A particle on a graph of six sites and six bonds with three leads

A particle hops with amplitude −1 along the bonds 1–2, 2–3, 2–4, 2–5, 2–6, 5–6, and along semi-infinite chains: one at site 1, one at site 2 and one at site 5. The graph's sites have energies ε, and the chains' sites 0. Is the bottom of the spectrum, E₀, a bound state below the band edge −2?
  (a) ε = (1, 1, 1, 1, 0, 1)
  (b) ε = (1, −1, 1, 1, 0, 0)
  (c) ε = (0, 0, 0, 1, −1, 1)
  (d) ε = (0, 0, 1, 0, 0, 0)

Bounds are rounded outwards (lower ones down, upper ones up). Percentages come from the rounded numbers as printed.

(a) No hopping is positive, so for any positive ψ, H minus the ratios Hψ/ψ is a sum of squares. The least ratio is therefore a lower bound, even if ψ is not normalizable. Let ψ change by a factor x with each step out along a chain, where the ratio is then −x − 1/x. With x = 5/8 and ψ = (5, 13, 4, 4, 13, 8), Hψ on the graph is
  5 − 13 − 25/8 = −89/8, 13 − 5 − 4 − 4 − 13 − 8 − 65/8 = −233/8, 4 − 13 = −9, 4 − 13 = −9, −13 − 8 − 65/8 = −233/8, 8 − 13 − 13 = −18
The least ratio is −9/4 there and −89/40 outside, so E₀ ≥ −9/4 = −2.25.

For an upper bound, take x = 3/5 and ψ = (1, 3, 1, 1, 3, 2). A chain at site i has the amplitudes ψᵢx, ψᵢx², …, which add ψᵢ²x²/(1 − x²) to the squared norm and −2ψᵢ²x/(1 − x²) to the energy. Over the chains Σψᵢ² = 19, so ⟨H⟩ = [−2(3 + 3 + 3 + 9 + 6 + 6) + 1 + 9 + 1 + 1 + 4 − 19·(15/8)]/[25 + 19·(9/16)] = −1274/571 ≤ −2.2311. As that is below −2, the particle binds.

Hence −2.25 ≤ E₀ ≤ −2.2311, a gap of 8.2% of the trial state's binding energy (2.2311 − 2 = 0.2311). Numerically (uncertified) E₀ ≈ −2.2361, so the lower bound has 74% of the slack.

(b) With x = 4/11 and ψ = (8, 28, 7, 7, 15, 14), Hψ is
  8 − 28 − 32/11 = −252/11, −28 − 8 − 7 − 7 − 15 − 14 − 112/11 = −981/11, 7 − 28 = −21, 7 − 28 = −21, −28 − 14 − 60/11 = −522/11, −28 − 15 = −43
The least ratio is −981/308 there and −137/44 outside, so E₀ ≥ −981/308 ≥ −3.1851.

For an upper bound, take x = 1/3 and ψ = (1, 4, 1, 1, 2, 2). Over the chains Σψᵢ² = 21, so ⟨H⟩ = [−2(4 + 4 + 4 + 8 + 8 + 4) + 1 − 16 + 1 + 1 − 21·(3/4)]/[27 + 21·(1/8)] = −742/237 ≤ −3.1308. As that is below −2, the particle binds.

Hence −3.1851 ≤ E₀ ≤ −3.1308, a gap of 4.8% of the trial state's binding energy (3.1308 − 2 = 1.1308). Numerically E₀ ≈ −3.1358, so the lower bound has 91% of the slack.

(c) With x = 2/5 and ψ = (12, 29, 10, 8, 29, 15), Hψ is
  −29 − 24/5 = −169/5, −12 − 10 − 8 − 29 − 15 − 58/5 = −428/5, −29, 8 − 29 = −21, −29 − 29 − 15 − 58/5 = −423/5, 15 − 29 − 29 = −43
The least ratio is −428/145 there and −29/10 outside, so E₀ ≥ −428/145 ≥ −2.9518.

For an upper bound, take x = 2/5 and ψ = (3, 8, 3, 2, 8, 4). Over the chains Σψᵢ² = 137, so ⟨H⟩ = [−2(24 + 24 + 16 + 64 + 32 + 32) + 4 − 64 + 16 − 137·(20/21)]/[166 + 137·(4/21)] = −5864/2017 ≤ −2.9072. As that is below −2, the particle binds.

Hence −2.9518 ≤ E₀ ≤ −2.9072, a gap of 4.9% of the trial state's binding energy (2.9072 − 2 = 0.9072). Numerically E₀ ≈ −2.9089, so the lower bound has 96% of the slack.

(d) With x = 3/7 and ψ = (11, 25, 7, 9, 17, 15), Hψ is
  −25 − 33/7 = −208/7, −11 − 7 − 9 − 17 − 15 − 75/7 = −488/7, 7 − 25 = −18, −25, −25 − 15 − 51/7 = −331/7, −25 − 17 = −42
The least ratio is −14/5 there and −58/21 outside, so E₀ ≥ −14/5 = −2.8.

For an upper bound, take x = 3/7 and ψ = (4, 9, 2, 3, 6, 5). Over the chains Σψᵢ² = 133, so ⟨H⟩ = [−2(36 + 18 + 27 + 54 + 45 + 30) + 4 − 133·(21/20)]/[171 + 133·(9/40)] ≤ −2.7654. As that is below −2, the particle binds.

Hence −2.8 ≤ E₀ ≤ −2.7654, a gap of 4.5% of the trial state's binding energy (2.7654 − 2 = 0.7654). Numerically E₀ ≈ −2.7720, so the lower bound has 81% of the slack.